Bounds on ground-state correlations in the infinite-U Hubbard model on the anisotropic triangular lattice at n = 4/5

Spin-½ electrons move on an infinite two-dimensional lattice, and the operators c are projected so that no site is doubly occupied. The bond vectors, in the lattice basis, are of two types:
  α (sides): (1,0), (0,1), with t = 1
  β (one diagonal): (1,1), with t = 0.5
Each site has six bonds.

  H = −Σ_bonds t T_ij,

with T_ij = Σ_σ (c†_iσ c_jσ + h.c.) and n_i = n_i↑ + n_i↓. There are n = 4/5 electrons per site, and e is the ground-state energy per site. What can be proved about ⟨S(00)·S(01)⟩ and ⟨T(00,01)⟩, with S_i the spin at i, and about other local means, in any ground state averaged over the translations and point symmetries of H? Sites are named by position, so 10 is the site at (1,0).

Bounds and proved ranges are rounded outwards (lower ends down, upper ends up), and a tiny safety margin can shift even round values. Percentages and ratios come from the printed numbers.

Averaging also over spin rotations changes none of the means bounded here. The state's expectation values (moments) have the given density, and obey four more kinds of constraint. Minimizing and maximizing a mean over all symmetric moments that do so is a semidefinite program, whose dual certifies the range.

Positivity: ⟨O†O⟩ ≥ 0 for every O on one bond, and for all linear combinations of the following. Operators are taken from windows: those of radius 0 to 2, counted in bonds, around the site 00 hold 1, 7 and 19 sites. The largest supplies c_i. That of radius 1 supplies S_i; n_i; c†_i c_j; c_i c_j; ñ_i c_j; S_i c_j; S_i S_j; S_i c_l. Here a pair i, j is a bond; l is two bonds from i; ñ_i = n_i − 2/3. Adjoints and all spin components are included. Positivity is also imposed for all O on the sites 00 01 02 11 12. These involve 756 moments and give e ≥ −0.737.

Energy: a ground state lies below every trial state. Uncorrelated sites, filled at random, have energy 0. A Fermi sea with one fixed spin direction on each site (a net spin of 0.40 per site) gives e ≤ −0.498. Separate strips holding 5/6 of the bonds, in matrix-product states of bond dimension 120, give e ≤ −0.549. So the moments' energy is held below −0.549.

Stationarity: ⟨[H, O]⟩ = 0 for every number-conserving O. A search among O of low degree gave two independent equations with no new moments.

Stability: the state is a ground state of H − μN for some chemical potential μ, so ⟨O†[H − μN, O]⟩ ≥ 0. This is imposed for linear combinations of one-site operators from the window of radius 1. Since μ is unknown, they have to conserve N. For Hermitian O it is the sum rule ⟨[O, [H, O]]⟩ ≥ 0:
  O = n(00) gives 4⟨T(00,01)⟩ + ⟨T(00,11)⟩ ≥ 0.

The table has the proved ranges as constraints are added, and then as some are weakened again.
constraints | ⟨S(00)·S(01)⟩ | ⟨T(00,01)⟩ | seconds
single bonds and energy | −0.535 to 0.179 | 0.174 to 0.401 | <0.1
positivity and energy | −0.253 to 0.158 | 0.174 to 0.347 | 6
+ stationarity | −0.252 to 0.158 | 0.175 to 0.347 | 6
+ stability | −0.252 to 0.158 | 0.175 to 0.347 | 6
all four, with the mean-field ceiling −0.498 | −0.260 to 0.165 | 0.148 to 0.347 | 6
no energy ceiling | −0.301 to 0.201 | −0.023 to 0.347 | 5
no energy ceiling and no stability | −0.301 to 0.201 | −0.347 to 0.347 | 6
For ⟨S(00)·S(01)⟩, stationarity narrows the range hardly at all. With no ceiling it is 1.2 times as wide. For ⟨T(00,01)⟩, stationarity narrows the range hardly at all. With no ceiling it is 2.2 times as wide, and there stability cuts 47% of the range.

With all constraints, the proved ranges are these, beside uncertified values.
mean | bonds apart | proved range | best trial state | mean field
⟨T(00,01)⟩ | 1 | 0.175 to 0.347 | 0.239 | 0.272
⟨T(00,11)⟩ | 1 | −0.242 to 0.398 | 0.141 | −0.092
⟨T(00,20)⟩ | 2 | −0.396 to 0.341 | −0.037 | −0.056
⟨T(00,22)⟩ | 2 | −0.436 to 0.434 | −0.039 | 0.082
⟨T(01,10)⟩ | 2 | −0.401 to 0.371 | −0.047 | −0.259
⟨T(00,21)⟩ | 2 | −0.357 to 0.259 | −0.044 | −0.060
⟨S(00)·S(01)⟩ | 1 | −0.252 to 0.158 | −0.103 | 0.155
⟨S(00)·S(11)⟩ | 1 | −0.357 to 0.168 | −0.058 | 0.159
⟨S(00)·S(22)⟩ | 2 | −0.547 to 0.192 | −0.030 | 0.160
⟨S(01)·S(10)⟩ | 2 | −0.502 to 0.183 | 0.031 | 0.156
⟨S(00)·S(20)⟩ | 2 | −0.520 to 0.181 | 0.006 | 0.160
⟨S(00)·S(21)⟩ | 2 | −0.366 to 0.181 | 0.019 | 0.160
⟨n(00) n(11)⟩ | 1 | 0.599 to 0.700 | 0.630 | 0.638
⟨n(00) n(01)⟩ | 1 | 0.599 to 0.677 | 0.624 | 0.621
⟨n(00) n(20)⟩ | 2 | 0.599 to 0.741 | 0.636 | 0.639
⟨n(00) n(22)⟩ | 2 | 0.514 to 0.765 | 0.637 | 0.638

The sign of the spin correlation is left open for ⟨S(00)·S(01)⟩, ⟨S(00)·S(11)⟩, ⟨S(00)·S(22)⟩, ⟨S(01)·S(10)⟩, ⟨S(00)·S(20)⟩ and ⟨S(00)·S(21)⟩. The ranges exclude none of the mean-field values. The energy itself is known to 34% of the 0.549 gained over the uncorrelated sites: −0.737 ≤ e ≤ −0.549.